Closing an energy window from both sides: 4 electrons in 6 orbitals of the singlet C#C[SiH]

The singlet C₂H₂Si (SMILES C#C[SiH], with its heavy atoms numbered from the left). Bond lengths in Å: Si–H5 1.49. We keep 4 electrons in 6 localized RHF/def2-SVP orbitals, and freeze the other 24. Filled in the mean field: 1 = σ(Si–H5), 2 = sp(Si). Empty: 3 = p(Si), 4 = σ*(Si–H5), 5 = outer π(Si–H5), 6 = outer σ(Si–H5). Outer orbitals lie beyond the valence shells.

H = Σ h_pq E_pq + ½ Σ (pq|rs)(E_pq E_rs − δ_qr E_ps), where E_pq = a_p†a_q + b_p†b_q, and a and b annihilate up and down electrons. Our bounds are for this finite model, defined by these rounded integrals, with h_pq = h_qp, (pq|rs) = (qp|rs) = (rs|pq) and all others zero. Repulsion integrals under 12 were replaced by their mean field. All energies are in millihartree.
h11 = −1696, h22 = −1423, h33 = −1203, h44 = −1039, h55 = −792, h66 = −694, h12 = −121, h14 = 2, h16 = 170, h24 = −100, h26 = −86, h35 = −40, h46 = 63
(11|11) = 584, (11|22) = 284, (11|33) = 312, (11|44) = 484, (11|55) = 407, (11|66) = 396, (22|22) = 444, (22|33) = 357, (22|44) = 320, (22|55) = 381, (22|66) = 319, (33|33) = 368, (33|44) = 323, (33|55) = 370, (33|66) = 289, (44|44) = 452, (44|55) = 389, (44|66) = 360, (55|55) = 436, (55|66) = 344, (66|66) = 341
(13|13) = 17, (14|14) = 112, (15|15) = 54, (16|16) = 64, (23|23) = 66, (24|24) = 36, (25|25) = 43, (26|26) = 38, (34|34) = 24, (35|35) = 58, (45|45) = 27, (46|46) = 22, (56|56) = 15
(11|12) = 21, (11|14) = −87, (11|16) = −101, (11|24) = 57, (11|35) = 62, (11|46) = −20, (22|14) = 50, (22|16) = −35, (22|24) = −14, (22|26) = 74, (22|35) = −60, (33|12) = 15, (33|14) = 42, (33|16) = −36, (33|24) = 16, (33|26) = 42, (33|35) = −14, (44|12) = 13, (44|14) = −59, (44|16) = −66, (44|24) = 35, (44|26) = 24, (44|35) = 28, (44|46) = −15, (55|14) = 14, (55|16) = −59, (55|26) = 48, (55|46) = −13, (66|14) = −27, (66|16) = −55, (66|24) = 16, (66|26) = 33, (66|46) = −15
(12|16) = −12, (12|24) = 16, (13|15) = 27, (13|23) = 16, (13|34) = 17, (14|26) = 15, (14|35) = −13, (15|23) = 25, (15|34) = 20, (15|45) = 14, (15|56) = −12, (16|24) = −13, (16|35) = −12, (23|25) = −40, (23|34) = 20, (23|45) = 25, (23|56) = −17, (24|35) = 27, (25|45) = −12, (25|56) = 14, (26|35) = −21, (34|45) = 15

We want a narrow window on the energy E of the lowest singlet. Is the lower bound or the trial state more at fault? The variational 2-RDM (two-electron reduced density matrix) lower bound, or bootstrap, is a semidefinite program. Its unknowns are the one- and two-body moments (expectation values), and it minimizes ⟨H⟩ under conditions that the true state meets. The moments that it finds, the minimizer, need not be those of any state. They can be taken real, and averaged over spin rotations and the changes of orbitals' signs that leave H unchanged. We start with the sum rules ⟨N⟩ = 4, ⟨E_pq N⟩ = 4⟨E_pq⟩ and ⟨S²⟩ = 0, and with ⟨O†O⟩ ≥ 0 for every O that removes two electrons (the P condition), adds two (Q) or moves one (G). At each step we try further conditions, going on to larger ones, up to a limit, if none gains much. We shortlist them by their results, and from that list keep the cheapest that gains at least two thirds as much as the best. We then try some larger trial states, and take the smallest that would gain more than that condition did. As if full CI were out of reach, we allow at most 89 coefficients.

For orbital 1, say, α1 = a1†a1, β1 = b1†b1, α1′ = 1 − α1, n1 = E11, m1 = 2 − n1, S1 is its spin, and s1 and d1 project on single and double occupation. A configuration lists the number of electrons in each orbital. The upper bound comes from a cheap configuration-interaction (CI) trial state, here CI in the configurations 220000, 020200, 202000, 201010, 020002 and 111010, at −4100.928. Its main configurations, with their weights rounded down, are 220000 96.6%, 202000 2.0%, 020200 0.72%, 201010 0.37%, 111010 0.15%, 020002 0.10%. We start from the minimizer's likeliest configuration, and add others, now and later, in order of their gains in perturbation theory. Numbers are computed in floating point unless they are called proved. Proved bounds are rounded outwards. Unproved energies and gains can be off by 1 in their last digit, as we round them so that they add up. Working uses the printed numbers, an expectation value given without working uses the unrounded moments, and a 0 may be a small number rounded.

Step 1. P, Q and G give −4110.832, which leaves a gap of 9.904. We show a few of the moments, rounded, in units of 10⁻⁴. We mostly pick ones that differ a lot from the trial state's, or that a test below depends on.
moment | meaning | trial state | minimizer
d4 | σ*(Si–H5) doubly occupied | 73 | 103
d6 | outer σ(Si–H5) doubly occupied | 11 | 27
m1m2 | holes in σ(Si–H5) times holes in sp(Si) | 16 | 248
m2n4 | holes in sp(Si) times electrons in σ*(Si–H5) | 0 | 172
S4·S5 | spin correlation of σ*(Si–H5) and outer π(Si–H5) | 0 | 4
S5·S6 | spin correlation of outer π(Si–H5) and outer σ(Si–H5) | 0 | 4
E51² | a pair from σ(Si–H5) to outer π(Si–H5) | 0 | −674
Against the trial state, the minimizer changes the terms of H that move no electrons by +11.81. Among the others, it saves most on moving a pair from σ(Si–H5) to outer π(Si–H5) (−3.64), then two electrons from σ(Si–H5) and sp(Si) to σ*(Si–H5) and outer σ(Si–H5) (−2.63), then a pair from sp(Si) to σ*(Si–H5) (−2.60).
With K = n3 + n4 + n5 + n6 electrons excited, ⟨K(K − 1)⟩/⟨K⟩ would be 1 for double excitations alone. It is 1.00 in the trial state and 1.47 in the minimizer, whose excitations come in larger bunches.

Erdahl's T1 condition is ⟨O†O + OO†⟩ ≥ 0 for any sum O of products of three annihilators. The three-body terms cancel. T2 is like T1, but for products of a creator followed by two annihilators. The negative eigenvalues of the whole T1 matrix, over spin orbitals, add up to −270 in those units, with most weight on products of the orbitals 223 (18%), 114 (12%), 233 (8%) and 115 (7%). Those of T2 add up to −2410, led by 2†14 (5%), 1†23 (5%), 4†23 (3%) and 2†13 (3%).

To find the numbered tests, we scan thousands of simple inequalities at the minimizer, and pick a few that it breaks, favouring short ones with a large estimated gain.

(1) The spin of outer π(Si–H5) can couple to outer σ(Si–H5) only while that holds one electron, and S5·S6 is −¾ in a singlet and ¼ in a triplet. So S5·S6 ≤ ¼ s6.
⟨¼ s6 − S5·S6⟩ = ¼(4) − 4 = −3, which is impossible. The trial state gives 0.

(2) W = S2·S4 − 2 S4·S5 vanishes unless σ*(Si–H5) has an unpaired electron. If only orbital 2 has one too, W ≥ −¾, and if only 5 has, W ≥ −½. If both have, W is −¼ in the quartet and ¼ ± ½√7 in the doublets. So, rounding down, W ≥ −(9/8) s4.
⟨(9/8) s4 + S2·S4 − 2 S4·S5⟩ = (9/8)(5) + (−5) − 2(4) ≈ −7.4, which is impossible. The trial state gives 0.

T2′ extends T2 by letting each of its two squares add its own single annihilators, on any of the same orbitals, to O. Braces limit O to some orbitals. Three sets in braces give the orbitals for each of O's three factors. Doublet or quartet limits O to that spin. We can ask that a few orbitals have a positive reduced density matrix, with only the electron numbers and spins that the other orbitals can complete. Its higher moments are new unknowns, shared with any other condition on those orbitals.
A condition's cost is its number of Lagrange multipliers: one for an equation or inequality, and r(r + 1)/2 for each spin block with r rows, which makes 2034 for P, Q and G. Its least eigenvalue is that of its matrix at the current minimizer, in the moments' units, with a row for each distinct product of operators. Its gain is the rise in the bound when we add it and solve again. A density matrix has a row for each allowed state. Higher moments are chosen to make the least eigenvalue as large as possible, even where kept conditions share them.
To search for good orbitals for a type of condition, we estimate the gains of many choices, solve with up to three of the most promising, and list the best. Other candidates may just take the orbitals of a numbered test. In all we solve with 12 conditions, and list 8.
condition | cost | least eigenvalue | gain
(1) alone | 1 | – | 0.032
density matrix of {5,6} | 15 | −1.5 | 0.044
doublet T1 on {2,4}{2,4}{3,5} | 36 | −12 | 0.055
quartet T1 on {1,2,3,4,5} | 55 | 7.6 | 0.000
T2′ on {2,4} | 81 | −9.5 | 0.091
density matrix of {2,4,5} | 91 | −1.1 | 0.163
(2) for every choice of orbitals | 120 | – | 0.047
T2 on {2,4,6}†{1,2}{4,6} | 378 | −16 | 0.534
We keep T2 on {2,4,6}†{1,2}{4,6}, and the gap falls to 9.370.

We can also lower the upper bound. The trial state has 7 coefficients, one for each spin-adapted configuration, and we try some with more.
trial state | coefficients | fall in energy
the same CI with 110101, 020020, 200020 and 200002 added | 12 | 4.181
CI with no singly occupied orbital (DOCI) | 15 | −1.472
multireference CISD (up to two electrons moved from 220000 or 202000) | 66 | 7.041
CISDT (up to three electrons moved from 220000) | 85 | 6.673
We move to the same CI with 110101, 020020, 200020 and 200002 added, at −4105.109, and the gap falls to 5.189.

Step 2.
moment | meaning | trial state | minimizer
m1m2 | holes in σ(Si–H5) times holes in sp(Si) | 23 | 259
m1n3 | holes in σ(Si–H5) times electrons in p(Si) | 15 | 204
n5n6 | electrons in outer π(Si–H5) times electrons in outer σ(Si–H5) | 0 | 18
E42² | a pair from sp(Si) to σ*(Si–H5) | 0 | −733
E65² | a pair from outer π(Si–H5) to outer σ(Si–H5) | 26 | 43
⟨K(K − 1)⟩/⟨K⟩ is 1.50, against 1.00 in the trial state.

The negative eigenvalues of T1 add up to −226, led by 223 (16%), 114 (16%), 233 (14%) and 115 (8%). Those of T2 add up to −1912, led by 1†23 (7%), 2†14 (5%), 2†13 (4%) and 4†23 (4%).

(3) An orbital that is empty or doubly occupied acts as a spin ½ (Anderson's pseudospin), which adding a pair flips. W = ¼[(n5 − 1)(n6 − 1) + (E56² + E65²)] is a product of the pseudospins of outer π(Si–H5) and outer σ(Si–H5). It is ¼ or −¾ if neither is singly occupied, and otherwise 0. So W ≤ ¼(1 − s5).
⟨¼(1 − s5) − W⟩ = ⟨¼ n6 + ½ d5 − ¼ n5n6 − ½ E65²⟩ = ¼(54) + ½(21) − ¼(18) − ½(43) = −2, which is impossible. The trial state gives 2.5.

(4) This tests the amplitude for moving an electron from σ(Si–H5) to sp(Si) with the T2 operators u = b5†a3a5, v = b1†a2a3 and w = b2†a1a3, writing (u,v) for ⟨u†v + vu†⟩.
(u,u) = ⟨α3α5β5′ + α3′α5′β5⟩ = ⟨β5 + α3α5 − α3β5 − α5β5⟩ = 49 + 7 − 33 − 21 = 2
(v,v) = ⟨β1′α2α3 + β1α2′α3′⟩ = ⟨α2′ − β1′α2′ + β1′α3 − α2′α3⟩ = 290 − 69 + 53 − 244 = 30
(w,w) = ⟨α1β2′α3 + α1′β2α3′⟩ = ⟨α1′ − α1′β2′ − α1′α3 + β2′α3⟩ = 138 − 69 − 49 + 227 = 247
(u,v) = ⟨a2†b5†b1a5⟩ = −9
(u,w) = ⟨a5†b2†b5a1⟩ = −9
(v,w) = ⟨−a2†b2†b1a1⟩ = −60
For O = 8u + 4v + w, (O,O) = 64(2) + 16(30) + 247 + 64(−9) + 16(−9) + 8(−60) = −345, which is impossible. The trial state gives 484. Mixing in 345/829 ≈ 42% of the trial state would repair it, so alone it can close at most that much of the gap.

We solve with 12 conditions, and list 8.
condition | cost | least eigenvalue | gain
(4) alone | 1 | – | 0.080
(3) for every choice of orbitals | 30 | – | 0.011
density matrix of {2,4,5} | 91 | −0.34 | 0.018
quartet T1 | 210 | 5.7 | 0.000
T2 on {1,2,5}†{3}{1,2,5} | 216 | −6.4 | 0.106
T2′ on {1,2,4} | 606 | −11 | 0.195
T2′ on {1,2,4}†{1,2}{3,5} | 673 | −17 | 0.211
doublet T1 on {1,2,3,4,5} | 820 | −25 | 0.528
We keep doublet T1 on {1,2,3,4,5}, and the gap falls to 4.661.

trial state | coefficients | fall in energy
the same CI with 021010 and 200200 added | 14 | 1.569
the same CI with 021010, 200200, 002200 and 022000 added | 16 | 2.192
multireference CISD (up to two electrons moved from 220000 or 202000) | 66 | 2.860
CI with at most two singly occupied orbitals | 75 | 0.178
We move to the same CI with 021010 and 200200 added, at −4106.678, and the gap falls to 3.092.

Step 3. The unit is now 10⁻⁵.
moment | meaning | trial state | minimizer
d4 | σ*(Si–H5) doubly occupied | 748 | 924
d5 | outer π(Si–H5) doubly occupied | 122 | 205
m1m2 | holes in σ(Si–H5) times holes in sp(Si) | 212 | 1621
m1n3 | holes in σ(Si–H5) times electrons in p(Si) | 245 | 1377
E41² | a pair from σ(Si–H5) to σ*(Si–H5) | −16383 | −17929
Against the trial state, the minimizer changes the terms of H that move no electrons by +6.07. Among the others, it saves most on moving a pair from σ(Si–H5) to σ*(Si–H5) (−1.73), then a pair from σ(Si–H5) to outer π(Si–H5) (−0.86), then two electrons from σ(Si–H5) and sp(Si) to p(Si) (−0.71).
⟨K(K − 1)⟩/⟨K⟩ is 1.30, against 1.00 in the trial state.

The negative eigenvalues of T1 add up to −607, led by 114 (19%), 223 (14%), 115 (12%) and 233 (11%). Those of T2 add up to −11066, led by 1†23 (4%), 4†15 (4%), 5†35 (3%) and 4†14 (3%).

(5) This tests the amplitude for moving an electron from σ(Si–H5) to sp(Si) with the T2 operators u = b5†a3a5, v = b1†a2a3 and w = b2†a1a3.
(u,u) = ⟨α3α5β5′ + α3′α5′β5⟩ = ⟨β5 + α3α5 − α3β5 − α5β5⟩ = 478 + 31 − 301 − 205 = 3
(v,v) = ⟨β1′α2α3 + β1α2′α3′⟩ = ⟨α2′ − β1′α2′ + β1′α3 − α2′α3⟩ = 2841 − 436 + 368 − 2366 = 407
(w,w) = ⟨α1β2′α3 + α1′β2α3′⟩ = ⟨α1′ − α1′β2′ − α1′α3 + β2′α3⟩ = 1353 − 436 − 321 + 2251 = 2847
(u,v) = ⟨a2†b5†b1a5⟩ = −102
(u,w) = ⟨a5†b2†b5a1⟩ = −102
(v,w) = ⟨−a2†b2†b1a1⟩ = −432
For O = 12u + 4v + w, (O,O) = 144(3) + 16(407) + 2847 + 96(−102) + 24(−102) + 8(−432) = −5905, which is impossible. The trial state gives 3801.

(6) The spin of outer π(Si–H5) can couple to σ*(Si–H5) only while that holds one electron. So S4·S5 ≤ ¼ s4.
⟨¼ s4 − S4·S5⟩ = ¼(124) − 43 = −12, which is impossible. The trial state gives 20.6. So alone it can close at most 12/32.6 ≈ 37% of the gap.

We solve with 13 conditions, and list 8.
condition | cost | least eigenvalue | gain
(6) alone | 1 | – | 0.003
density matrix of {4,5} | 15 | −6.2 | 0.003
quartet T1 | 210 | 62 | 0.000
density matrix of {1,2,3,5} | 507 | −11 | 0.693
T2′ on {1,4,6} | 606 | −32 | 0.070
T2′ on {1,2,4}†{1,2}{3,5} | 673 | −89 | 0.027
T2 on {1,2,5}†{2,3}{1,3,5} | 681 | −69 | 0.133
doublet T1 on {1,4}{2,3,4,6}{1,2,3,5,6} | 1128 | −60 | 0.080
We keep the density matrix of {1,2,3,5}, and the gap falls to 2.399.

trial state | coefficients | fall in energy
the same CI with 022000, 002200, 110200 and 002020 added | 18 | 0.923
CISD (up to two electrons moved from 220000) | 45 | 0.773
multireference CISD (up to two electrons moved from 220000, 202000 or 020200) | 84 | 1.460
CISDT (up to three electrons moved from 220000) | 85 | 0.923
We move to the same CI with 022000, 002200, 110200 and 002020 added, at −4107.601, and the gap falls to 1.476.

Step 4. The unit is now 10⁻⁴.
moment | meaning | trial state | minimizer
m1 | holes in σ(Si–H5) | 228 | 264
m2 | holes in sp(Si) | 531 | 568
m1m2 | holes in σ(Si–H5) times holes in sp(Si) | 32 | 82
E41 | an electron from σ(Si–H5) to σ*(Si–H5) | 0 | 143
E41² | a pair from σ(Si–H5) to σ*(Si–H5) | −1703 | −1800

The negative eigenvalues of T1 add up to −49, led by 223 (16%), 114 (15%), 233 (9%) and 124 (9%). Those of T2 add up to −547, led by 1†23 (5%), 4†14 (4%), 4†24 (3%) and 2†12 (3%).

We solve with 18 conditions, and list 9.
condition | cost | least eigenvalue | gain
T2′ on {1,4,6} | 606 | −3.1 | 0.094
T2 on {1,2,5}†{2,3}{1,3,5} | 681 | 0.35 | 0.000
T1 on {2,3,4,5,6} | 875 | −2.7 | 0.026
density matrices of {1,2,4,6} and {1,4,5,6} | 1014 | −0.50 | 0.566
doublet T1 on {1,2,3}{2,4,6}{1,3,4,5,6} | 1431 | −6.0 | 0.097
T2′ on {1,4,6}†{1,2,4}{1,2,6} | 1446 | −3.9 | 0.253
all of T1 | 2695 | −7.4 | 0.301
T2′ on {1,2,4,6} | 2928 | −6.6 | 0.380
T2 on {1,2,4,5,6}†{1,2}{2,3,4,6} | 3480 | −3.8 | 0.162
The last addition has cut the gain of T2 on {1,2,5}†{2,3}{1,3,5} from 0.133 to 0.000. We keep the density matrices of {1,2,4,6} and {1,4,5,6}, and the gap falls to 0.910.

trial state | coefficients | fall in energy
the same CI with 210100 and 120100 added | 20 | 0.153
the same CI with 210100, 120100, 002002 and 011110 added | 23 | 0.278
multireference CISD (up to two electrons moved from 220000 or 202000) | 66 | 0.368
multireference CISD (up to two electrons moved from 220000, 202000 or 020200) | 84 | 0.537
The condition gained more, so the trial state stays.

We stop here, at our limit of four steps.

These four additions cost 2719. Leaving out each addition in turn would lose 0.000, 0.000, 0.337 and 0.566. So doublet T1 on {1,2,3,4,5}, for one, could now be dropped. For comparison, with the last trial state, P, Q and G would leave 2.109 with all of T1 at a cost of 2695, or 0.585 with all of T2′ at a cost of 30201.

For the conditions that we kept, the Lagrange multipliers write H as a constant plus terms with nonnegative expectation values (a sum-of-squares certificate, too long to print). Rounding them and the trial state, checking in exact arithmetic and rounding the result outwards proves −4108.512 ≤ E ≤ −4107.601.
Evaluating the certificate in the trial state shows where the remaining gap is, rounded so as to add up: 0.126 in P, 0.073 in Q, 0.221 in G, 0.043 in the density matrix of {1,2,3,5} and 0.447 in the density matrices of {1,2,4,6} and {1,4,5,6}. The other conditions have under 0.001 each. Full CI, which is affordable here, gives −4108.166, so 0.565 of the gap is the trial state's own error.